The ⁵D terms of f⁶ with a reversed quadrupole force: a test of Hund's first rule by pair counting

Six electrons occupy the 14 states of one l = 3 shell, without spin–orbit coupling. They interact with the Slater–Condon parameters F₂ = −20, F₄ = 9 and F₆ = 1 (F₂ = F²/225, F₄ = F⁴/1089, F₆ = F⁶/7361.64, and F⁰ is dropped). Bound E, the lowest of the three ⁵D terms, and compare it with the term that Hund's rules pick.

Bounds are rounded outwards (lower ones down, upper ones up). Gaps and percentages come from the printed numbers.

H = Σ V_λ n_λ, where n_λ counts the pairs of orbital angular momentum λ, and the V_λ for λ = 0, 1, … are
¹S: 60 F₂ + 198 F₄ + 1716 F₆ = 2298
³P: 45 F₂ + 33 F₄ − 1287 F₆ = −1890
¹D: 19 F₂ − 99 F₄ + 715 F₆ = −556
³F: −10 F₂ − 33 F₄ − 286 F₆ = −383
¹G: −30 F₂ + 97 F₄ + 78 F₆ = 1551
³H: −25 F₂ − 51 F₄ − 13 F₆ = 28
¹I: 25 F₂ + 9 F₄ + F₆ = −418
Hund's term ⁷F occurs once and contains the determinant with m = 3, 2, 1, 0, −1, −2 up. That has n₁ = 15/7, n₃ = 5 and n₅ = 55/7, so E(⁷F) = −5745.

Minimizing ⟨H⟩ over mean n_λ ≥ 0, under conditions that every state obeys, bounds E from below. Of the 15 pairs, spin 2 makes Y = n₁ + n₃ + n₅ = S(S + 1)/2 + 3·6·4/8 = 12 triplets. L = 2 fixes X = 2 n₁ + 6 n₂ + 12 n₃ + 20 n₄ + 30 n₅ + 42 n₆ at 6 + 6·4·12 = 294. So E ≥ −14070, at n₁ = 48/7, n₅ = 36/7 and n₆ = 3. The squares of the charge and spin multipoles of rank k ≤ 6 can't be negative: G_k = 6 + 2 Σ R_k n_λ ≥ 0 and G′_k = 18 + 2 (Σ_(λ odd) − 3 Σ_(λ even)) R_k n_λ ≥ 0, with the 6j symbol R_k = 7(−1)^λ{3 3 λ; 3 3 k}. With v particles unpaired (the seniority), the quasi-spin Casimir gives n₀ = (6 − v)(10 − v)/28. The levels divide into 1 with v = 4 and 2 with v = 6, so n₀ ≤ 3/7.

Each step imposes the violated condition that raises the bound most. Bounds come from the unrounded minima.
1. G₆ = 6 + (1716 n₀ − 1287 n₁ + 715 n₂ − 286 n₃ + 78 n₄ − 13 n₅ + n₆)/858 is −4.36 there. Imposing G₆ ≥ 0 gives E ≥ −10368, at n₁ ≈ 4.81, n₂ ≈ 1.59, n₅ ≈ 7.19 and n₆ ≈ 1.41. In its place, G₃ (which was −5.0) would give −12015 and G′₁ (which was −5.5) would give −13003.
2. G₃ = 6 − (6 n₀ + 3 n₁ − n₂ − 3 n₃ − n₄ + 3 n₅ − n₆)/3 is −5 there. Imposing G₃ ≥ 0 gives E ≥ −9664, at n₁ ≈ 3.95, n₂ = 99/98, n₃ = 5/2, n₅ ≈ 5.55 and n₆ = 195/98.
Now all 12 hold. The linear program's multipliers give a certificate, in which no term after the first is negative in this sector. Using Σ n_λ = 15,
H = −473499/49 + (4665/2) n₀ + 2409 n₄ + (41613/49) G₆ + (1971/14) G₃ + (6504/7) (Y − 12) + (657/28) (X − 294) ≥ −473499/49.

The best ⁵D vector in 15 determinants, with n_λ ≈ 0.05, 2.53, 1.07, 4.08, 0.32, 5.39, 1.56, gives E ≤ −6825. Its excess of 2839 over −9664 comes from the certificate's terms (multiplier times value in the unrounded state), led by (41613/49)·1.79 for G₆ (54%), 2409·0.320 for n₄ (27%), (1971/14)·3.05 for G₃ (15%) and (4665/2)·0.0490 for n₀ (4%). The linear program (1 ms) leaves a gap of 263% of 1080, that vector's distance to ⁷F. For O cubic in the fermion operators, O†O + OO† ≥ 0 has no three-body part. These T1 and T2 conditions (90 ms) raise the bound to −8709 (gap 174%).
So −2964 ≤ E − E(⁷F) ≤ −1080, with the lower bound from the run with T1 and T2, whose own certificate isn't printed. The trial state proves that ⁷F isn't the ground term.

Lower and upper bounds on the lowest term of each of these types, measured from ⁷F:
term | how many | linear program | + T1, T2 | at most
⁵S | 1 | −3060 | −1974 | 2682
⁵P | 1 | −4013 | −3016 | 1286
⁵D | 3 | −3919 | −2964 | −1080
⁵F | 2 | −3778 | −2752 | 1350
⁵G | 3 | −3590 | −2278 | −776
⁵H | 2 | −3356 | −1660 | 617
⁵I | 2 | −3074 | −908 | 1775
⁵K | 1 | −2587 | −25 | 1508
⁵L | 1 | −1749 | 992 | 2940